Local energies of the spin-3/2 compass trimerized chain with a field along x

Each cell n ∈ ℤ has spins aₙ, bₙ and cₙ of length 3/2 (ħ = 1), and

H = Σₙ [−aˣₙbˣₙ − bˣₙcˣₙ + 2 cᶻₙaᶻₙ₊₁ − 4.5 (aˣₙ + bˣₙ + cˣₙ)].

Bound the ground-state energy per cell, e, by Barta's inequality with Jastrow functions.

Bounds are rounded outwards (lower ones down, upper ones and ⟨H⟩ up), but a fraction's decimal after ≈ is rounded to the nearest. Gaps come from the printed bounds.

No off-diagonal element in the z basis is positive. The ground state is then nonnegative, so for any ψ > 0, e is an average of the local energy Hψ/ψ per cell over configurations, and at least its minimum. For spins of length s and z component m, put ψ = φ Π √binomial(2s, s + m). A step from m to m ± 1 then contributes s ∓ m in place of a square root. A pattern lists the sites in the order a₁, b₁, c₁, a₂, … and repeats. Single and double arrows are m = ±½ and ±3/2.

For φ = 1 the local energy is −20.25 on ⇑⇑⇑, −23.25 on ⇑⇑↑, −26.25 on ⇑⇑↓, −29.25 on ⇑⇑⇓ and −25.25 on ↑⇑↓, and a search of all patterns finds nothing lower than −29.25.

For φ = Πₙ u^((aᶻₙ)² + (cᶻₙ)²), lowering aᶻₙ and lowering bᶻₙ multiplies φ by u^(−2aᶻₙ + 1); lowering aᶻₙ and raising bᶻₙ, by u^(−2aᶻₙ + 1); lowering bᶻₙ and lowering cᶻₙ, by u^(−2cᶻₙ + 1); lowering bᶻₙ and raising cᶻₙ, by u^(2cᶻₙ + 1); lowering aᶻₙ, by u^(−2aᶻₙ + 1); lowering bᶻₙ, by 1; lowering cᶻₙ, by u^(−2cᶻₙ + 1) (with the values before the move).

pattern | local energy | at u = 12/11
⇑⇑⇑ | −2.25 − 18u⁻² | −17.3750
⇑⇑↑ | −11.25 − 9u⁻² − 3u² | −22.3827
⇑⇑↓ | −14.25 − 9u⁻² − 3u² | −25.3827
⇑⇑⇓ | −11.25 − 18u⁻² | −26.3750
↑⇑↑ | −18.25 − 6u² | −25.3905
↑⇑↓ | −19.25 − 6u² | −26.3905

Each piece of the local energy depends on at most two consecutive spins, so a configuration is a path through overlapping words, and the lowest is a cycle. The table shows a few, including the lowest from a search of them all, the pattern ↑⇑↓, so e ≥ −12773/484 ≈ −26.3905.

A matrix-product state of bond dimension 4 gives e ≤ −24.945198. Each row below optimizes one factor for every product of z components of its type and of even degree. Distances count places in the order above. The factors printed above were simplified, so a row of the same type can do better. A gap is the distance to −24.945198 as a fraction of |e| ≈ 24.945198.

products | factors | e ≥ | gap | some lowest patterns | ⟨H⟩ in ψ | time
one site | 3 | −26.386 | 5.8% | ⇑⇑⇓, ↓↑↑, ⇓↑⇑ | −24.603 | 0.01 s
pairs, distance ≤ 1 | 6 | −24.9496 | 0.018% | ⇑↑⇑, ↑↑↓, ↓↑⇑ | −24.94519 | 0.07 s
pairs, distance ≤ 2 | 9 | −24.9496 | 0.018% | ⇑⇑⇑, ⇑↑⇑, ⇑⇓⇑ | −24.94519 | 0.1 s
degree ≤ 4, distance ≤ 1 | 15 | −24.945233 | 0.00014% | ⇑⇑↑, ⇑↑↑, ↑↑↑ | −24.945198 | 0.3 s

So local energies and that state give −24.945233 ≤ e ≤ −24.945198. The lower bound comes from the optimized factors of the row “degree ≤ 4, distance ≤ 1”, by a separate certificate that is not printed. For comparison, locally translation-invariant density matrices on four spins give e ≥ −24.945199 (0.8 s). Altogether, with those density matrices, −24.945199 ≤ e ≤ −24.945198.